Replacing the long-range repulsion in a 10-dot piece of the triangular lattice by a short-range lower bound

The dots, with one orbital each, lie on a triangular grid:

       1   2   3
 4   5   6       7
       8   9  10

The 14 nearest-neighbour bonds are 1–2–3, 4–5–6, 8–9–10, 1–5, 1–6, 2–6, 3–7, 5–8, 6–8, 6–9 and 7–10. The Hamiltonian is H = −t Σ hᵢⱼ + U Σ nᵢ↑nᵢ↓ + Σ Vᵢⱼnᵢnⱼ, where hᵢⱼ = Σσ (c†ᵢσ cⱼσ + h.c.) hops along a bond. Here t = 1 and U = 8, so energies are in units of t. The last sum has each pair of dots once. At r spacings apart, Vᵢⱼ is 3/r rounded to 0.01.

E₀ is the lowest energy of this finite extended Hubbard model with four electrons. How much of the repulsion can a short-range model keep, while staying below it as an operator?

Bounds are rounded outwards (lower ones down, upper ones up), and the uniform repulsion W is rounded down. Errors come from the printed numbers.

Up to one-body terms the repulsion is ½Σᵢⱼ Vᵢⱼnᵢnⱼ, with Vᵢᵢ = U. Its rows for inequivalent dots are:
dot 1: 8.00, 3.00, 1.50, 1.73, 3.00, 3.00, 1.13, 1.73, 1.50, 1.13
dot 2: 3.00, 8.00, 3.00, 1.13, 1.73, 3.00, 1.73, 1.50, 1.73, 1.50
dot 3: 1.50, 3.00, 8.00, 0.83, 1.13, 1.73, 3.00, 1.13, 1.50, 1.73
dot 4: 1.73, 1.13, 0.83, 8.00, 3.00, 1.50, 0.75, 1.73, 1.13, 0.83
dot 5: 3.00, 1.73, 1.13, 3.00, 8.00, 3.00, 1.00, 3.00, 1.73, 1.13
dot 6: 3.00, 3.00, 1.73, 1.50, 3.00, 8.00, 1.50, 3.00, 3.00, 1.73
dot 7: 1.13, 1.73, 3.00, 0.75, 1.00, 1.50, 8.00, 1.13, 1.73, 3.00

Put xᵢ = nᵢ − ρᵢ, with ρ = (0.32, 0.29, 0.4, 0.74, 0.36, 0.37, 0.51, 0.32, 0.29, 0.4) rounded from the symmetry-averaged density of H's numerical ground state and adjusted so that Σxᵢ = 0; all eigenvalues below are on such neutral vectors. If V − W is positive semidefinite on them, dropping ½x·(V − W)x can only lower the energy. This is Onsager's argument, and it leaves the repulsion W and a one-body potential. The simpler model's ground state, tried in the full H, also gives an upper bound. A uniform on-site W can be as large as V's least eigenvalue, 3.792, whose charge pattern is (0.20, −0.40, 0.28, 0.15, −0.45, 0.40, −0.26, 0.20, −0.40, 0.28). With W = 3.79, the dropped term's mean in H's numerical ground state is spread over V's eigenvectors as follows.

eigenvalue v | ⟨x²⟩ along it | ½(v − 3.79)⟨x²⟩
3.792 | 0.3536 | 0.0004
4.273 | 0.4143 | 0.100
4.326 | 0.3157 | 0.085
4.463 | 0.3624 | 0.122
5.330 | 0.2841 | 0.219
5.900 | 0.2522 | 0.266
7.543 | 0.1510 | 0.283
8.584 | 0.1580 | 0.379
10.692 | 0.0922 | 0.318

A small semidefinite program then chooses, for each of three ranges, a W that is positive semidefinite on neutral vectors and makes that mean nearly least, and V − W ⪰ 0 is checked exactly after rounding. The table has one entry of each symmetry class where some W isn't 0.

dot or pair | V | W on-site | W up to one bond | W up to two bonds
1 | 8.00 | 4.70 | 5.75 | 6.91
2 | 8.00 | 3.03 | 6.12 | 6.18
3 | 8.00 | 4.76 | 5.99 | 6.78
4 | 8.00 | 5.93 | 6.09 | 7.50
5 | 8.00 | 3.34 | 5.37 | 6.83
6 | 8.00 | 4.01 | 5.66 | 6.11
7 | 8.00 | 3.28 | 5.36 | 6.74
1–2 | 3.00 | 0 | 1.23 | 1.57
1–5 | 3.00 | 0 | 0.80 | 1.97
1–6 | 3.00 | 0 | 0.96 | 1.53
2–3 | 3.00 | 0 | 1.31 | 1.50
2–6 | 3.00 | 0 | 1.09 | 1.16
3–7 | 3.00 | 0 | 0.97 | 1.83
4–5 | 3.00 | 0 | 0.93 | 2.19
5–6 | 3.00 | 0 | 0.93 | 1.53
1–3 | 1.50 | 0 | 0 | 0.37
1–4 | 1.73 | 0 | 0 | 0.98
1–8 | 1.73 | 0 | 0 | 0.66
1–9 | 1.50 | 0 | 0 | 0.07
2–5 | 1.73 | 0 | 0 | 0.30
2–7 | 1.73 | 0 | 0 | 0.26
2–9 | 1.73 | 0 | 0 | −0.07
3–6 | 1.73 | 0 | 0 | 0.20
3–10 | 1.73 | 0 | 0 | 0.53
4–6 | 1.50 | 0 | 0 | 0.33

Each interacting model's energy is certified by Cholesky factorization in every spin sector, in about 0.4 s. The best determinant found, which breaks spin symmetry with |n↑ − n↓| up to 0.86, gives 2.232, which is 0.575 above the last row's upper bound. Errors are measured from that bound, as shares of this correlation energy.

W | largest eigenvalue of V − W | dropped term's mean in H's state | Σ⟨nᵢ↑nᵢ↓⟩ in the simpler model | E₀ ≥ | E₀ ≤ | lower bound's error
none (Hartree) | 10.69 | 6.289 | 0.47 | −6.548 | 4.070 | 1427%
uniform on-site | 6.90 | 1.772 | 0.15 | −0.489 | 2.209 | 373%
on-site | 6.59 | 1.364 | 0.12 | 0.098 | 1.937 | 271%
up to one bond | 3.41 | 0.396 | 0.08 | 1.234 | 1.689 | 74%
up to two bonds | 0.26 | 0.050 | 0.07 | 1.606 | 1.658 | 8.9%
all of V | 0.00 | 0.000 | 0.07 | 1.656 | 1.657 | –

Cutting V off in the fluctuations x, while keeping the one-body potential, isn't safe. Taking U alone or U and the bonds' Vᵢⱼ as W leaves least eigenvalues of −4.21 and −4.09 in V − W, and gives energies of about 4.631 and 1.752, both above E₀.